Consistent marginals for the spin-½ Ising–Heisenberg J₁–J₂ chain with a three-spin term

Each site n ∈ ℤ has a spin Sₙ of length ½ (ħ = 1), and

H = Σₙ [SᶻₙSᶻₙ₊₁ − 0.5 Sₙ·Sₙ₊₂ + 3 (SˣₙSᶻₙ₊₁Sˣₙ₊₂ + SʸₙSᶻₙ₊₁Sʸₙ₊₂)].

Bound the ground-state energy per site, e, by requiring a cluster's density matrix to look translation invariant.

Gaps and percentages come from the printed, rounded numbers.

On S₁S₂S₃, sharing each term equally among its copies gives

K = (1/2) (Sᶻ₁Sᶻ₂ + Sᶻ₂Sᶻ₃) − (1/2) S₁·S₃ + 3 (Sˣ₁Sᶻ₂Sˣ₃ + Sʸ₁Sᶻ₂Sʸ₃),

whose translates add up to H. The sectors of K begin at 0.125 for total Sᶻ = −3/2 (1 state), −0.875 for −½ (3), −0.375 for ½ (3) and 0.125 for 3/2 (1). So e ≥ −0.875 (bounds are verified and rounded outwards). Averaged over translations, the true state has the same reduced density matrix (marginal) on S₁S₂ and S₂S₃, and minimizing ⟨K⟩ under that condition raises the bound to −17/24. To see what matters, each row below requires one more operator to have the same mean on all its copies in the cluster. Each was picked for its gain and simplicity, from up to 13 tried at that step.

operator | copies' means in the previous optimal density matrix | e ≥ | part of the full gain so far
Sᶻₙ | 0.00, −0.50, 0.00 | −17/24 | 100%

The multipliers of these conditions add terms that cancel between translates. Rounded, they give the certificate

K′ = 0.5 Sᶻ₁Sᶻ₂ + 0.5 Sᶻ₂Sᶻ₃ − 0.5 S₁·S₃ + 3 (Sˣ₁Sᶻ₂Sˣ₃ + Sʸ₁Sᶻ₂Sʸ₃) + (1/6) Sᶻ₁ − (1/3) Sᶻ₂ + (1/6) Sᶻ₃.

On ↑↓↓, ↓↑↓, ↓↓↑ the matrix is [[7/24, 0, −1], [0, −17/24, 0], [−1, 0, 7/24]]. The sectors of K′ begin at 0.125 for total Sᶻ = −3/2, −17/24 ≈ −0.708 for −½, −13/24 ≈ −0.542 for ½ and 0.125 for 3/2. So e ≥ −17/24.

On S₁…S₄, equal shares give −0.6700, and equal marginals on S₁S₂S₃ and S₂S₃S₄ give −0.625.

operator | copies' means in the previous optimal density matrix | e ≥ | part of the full gain so far
Sᶻₙ | 0.17, −0.17, −0.17, 0.17 | −0.6297 | 90%
SᶻₙSᶻₙ₊₁ | −0.028, 0.028, −0.028 | −0.625 | 100%

Rounded, the multipliers of these conditions give

K″ = 0.25 Sᶻ₁Sᶻ₂ + 0.5 Sᶻ₂Sᶻ₃ + 0.25 Sᶻ₃Sᶻ₄ − 0.25 S₁·S₃ − 0.25 S₂·S₄ + 1.5 (Sˣ₁Sᶻ₂Sˣ₃ + Sʸ₁Sᶻ₂Sʸ₃) + 1.5 (Sˣ₂Sᶻ₃Sˣ₄ + Sʸ₂Sᶻ₃Sʸ₄) + 0.125 Sᶻ₁ − 0.125 Sᶻ₂ − 0.125 Sᶻ₃ + 0.125 Sᶻ₄.

On ↑↑↓↓, ↑↓↑↓, ↑↓↓↑, ↓↑↑↓, ↓↑↓↑, ↓↓↑↑ the matrix is [[0.125, 0, −0.5, 0.25, 0, 0], [0, −0.375, 0, 0, 0, 0], [−0.5, 0, 0.375, 0, 0, −0.5], [0.25, 0, 0, −0.125, 0, 0.25], [0, 0, 0, 0, −0.375, 0], [0, 0, −0.5, 0.25, 0, 0.125]]. The lowest sectors of K″ begin at −0.559 for total Sᶻ = −1, −0.625 for 0 and −0.25 for 1. So e ≥ −0.625.

Matrix-product states of bond dimension χ give e ≤ −0.414 (χ = 2), −0.446 (χ = 4), −0.459 (χ = 8), −0.463 (χ = 16) and −0.464 (χ = 32). The best product state found has −0.3958, so the correlation energy is about 0.0682. The table's three lower bounds impose no condition, equal means for the terms of H, and equal marginals. The gap from the third to −0.464 is given relative to the correlation energy.

cluster | states | no condition | terms of H | marginals | gap | time
S₁S₂S₃ | 8 | −0.875 | −0.875 | −17/24 | 358% | 0.02 s
S₁…S₄ | 16 | −0.6700 | −0.666 | −0.625 | 236% | 0.02 s
S₁…S₅ | 32 | −0.573 | −0.548 | −0.529 | 95% | 0.03 s
S₁…S₆ | 64 | −0.537 | −0.519 | −0.514 | 73% | 0.05 s
S₁…S₇ | 128 | −0.544 | −0.515 | −0.497 | 48% | 0.1 s
S₁…S₈ | 256 | −0.515 | −0.499 | −0.492 | 41% | 2 s

Hence −0.492 ≤ e ≤ −0.464. The lower bound comes from the marginals on S₁…S₈, by a separate certificate that is not printed. On S₁…S₈, operators outside H close 20% of the gap left at −0.499.

uncertified mean | optimum on 3 spins | on 8 | trial state
SᶻₙSᶻₙ₊₁ | −0.083 | −0.027 | −0.028
Sₙ·Sₙ₊₂ | 0.250 | 0.010 | 0.012
SˣₙSᶻₙ₊₁Sˣₙ₊₂ + SʸₙSᶻₙ₊₁Sʸₙ₊₂ | −0.167 | −0.153 | −0.143
Sᶻₙ | −0.167 | −0.088 | −0.079

The optimum has entropy 0.92 bits on S₁S₂S₃ but 1.58 on S₁S₂, a drop that no translation-invariant state can have. On S₁…S₈ the drop is 0.49 bits.

With coefficient g on O = SˣₙSᶻₙ₊₁Sˣₙ₊₂ + SʸₙSᶻₙ₊₁Sʸₙ₊₂, equal marginals within S₁…S₇ and freshly optimized trial states with χ ≤ 16 give:

g | e ≥ | e ≤ | product state | gap | ⟨O⟩ at the optimum | in the trial state
0.75 | −0.375001 | −0.374999 | −0.375000 | too little correlation energy | 0.000 | 0.000
1.5 | −0.375001 | −0.374999 | −0.375000 | too little correlation energy | 0.000 | 0.000
3 | −0.497 | −0.463 | −0.3958 | 51% | −0.150 | −0.143
4.5 | −0.745 | −0.686 | −0.462 | 26% | −0.174 | −0.152
6 | −1.007 | −0.917 | −0.542 | 24% | −0.175 | −0.155